A stack of four layers of electrons

Fermions with the Coulomb interaction fill parallel planes, each with density 1/(πr_s²) and a neutralizing background in that plane, with no tunnelling. In Hartree units, we bound the ground-state energy per particle, ε, for d = 1, 2 and 4.

Layer | Height z | Charge | r_s | Flavours | Principal masses
1 | 0 | −1 | 2 | 2 | 1
2 | d | −1 | 3 | 4 | 1, 2
3 | 2d | −1 | 3 | 1 | 1
4 | 4d | −1 | 2 | 1 | 1, 4

Bounds on ε are rounded outwards (lower ones down, upper ones up). Gaps and the trial's gain come from the printed numbers.

A layer with ν flavours has kinetic energy at least t = 1/(ν m r_s²), and its Fermi sea has the exchange energy −8/(3π√ν r_s), with m the masses' geometric mean and exchange reduced by the ellipse. From above, each layer is independently a sea, a polarized sea or a crystal (a polarized determinant of Gaussians on a triangular lattice). Let x be its share of the particles.

Layer | Share x | t | Exchange | Best state | Kinetic | Potential
1 | 9/26 | 0.12500 | −0.300 | sea | 0.1250 | −0.3001
2 | 4/26 | 0.01964 | −0.140 | polarized | 0.0786 | −0.2808
3 | 4/26 | 0.11111 | −0.283 | sea | 0.1111 | −0.2829
4 | 9/26 | 0.12500 | −0.412 | sea | 0.1250 | −0.4120
So Σxt = 0.1067 and ε ≤ −0.217.

From below (Onsager, Lieb–Narnhofer), smear each charge of layer i, and its background, over a ball of radius Rᵢ, and let zᵢⱼ be the layers' distances. By Newton's theorem that can only lower repulsion. The smeared energy is positive, once the self-energies 3x/(5R) are added. A sheet's potential is −2πn|z|, so unsmearing the backgrounds costs xᵢ⟨|zᵢⱼ + h − h′| − zᵢⱼ⟩/r_s,j² for each ordered pair of layers, h and h′ being heights in their balls. Within a layer that's 18xR/(35r_s²). For hollow shells 3/5 and 18/35 become 1/2 and 2/3.

d = 1 | 1 | 2 | 3 | 4
R | 1.82 | 1.79 | 1.92 | 2.03
R/r_s | 0.91 | 0.60 | 0.64 | 1.0
self-energy | 0.1141 | 0.0516 | 0.0481 | 0.1023
own background | 0.0810 | 0.0157 | 0.0169 | 0.0903
The overlap 1–2 (1.82 + 1.79 > 1) costs 0.0187, 2–3 (1.79 + 1.92 > 1) costs 0.0089, 3–4 (1.92 + 2.03 > 2) costs 0.0037 and 1–3 (1.82 + 1.92 > 2) costs 0.0027. The remaining overlap 2–4 costs less than 0.0001. So ε ≥ 0.1067 − 0.3161 − 0.2039 − 0.0341, which certifies −0.448.

d = 2 | 1 | 2 | 3 | 4
R | 2 | 2.2 | 2.7 | 2.2
R/r_s | 1.0 | 0.73 | 0.90 | 1.1
self-energy | 0.1038 | 0.0420 | 0.0342 | 0.0944
own background | 0.0890 | 0.0193 | 0.0237 | 0.0979
The overlap 1–2 (2 + 2.2 > 2) costs 0.0052 and 2–3 (2.2 + 2.7 > 2) costs 0.0047. The remaining overlaps 1–3 and 3–4 together cost less than 0.0001. So ε ≥ 0.1067 − 0.2744 − 0.2299 − 0.0100, which certifies −0.408.

d = 4 | 1 | 2 | 3 | 4
R | 2.2 | 3 | 3.1 | 2.2
R/r_s | 1.1 | 1.0 | 1.0 | 1.1
self-energy | 0.0944 | 0.0308 | 0.0298 | 0.0944
own background | 0.0979 | 0.0264 | 0.0273 | 0.0979
The overlap 2–3 (3 + 3.1 > 4) costs 0.0005 and 1–2 (2.2 + 3 > 4) costs 0.0001. So ε ≥ 0.1067 − 0.2494 − 0.2495 − 0.0006, which certifies −0.393.

ε ≥ | d = 1 | d = 2 | d = 4
equal shells | −0.473 (R = 1.51) | −0.432 (R = 1.73) | −0.420 (R = 1.9)
unequal shells | −0.472 | −0.429 | −0.413
unequal balls | −0.448 | −0.408 | −0.393
best gap/0.324, the trial's gain over Σxt | 71% | 59% | 54%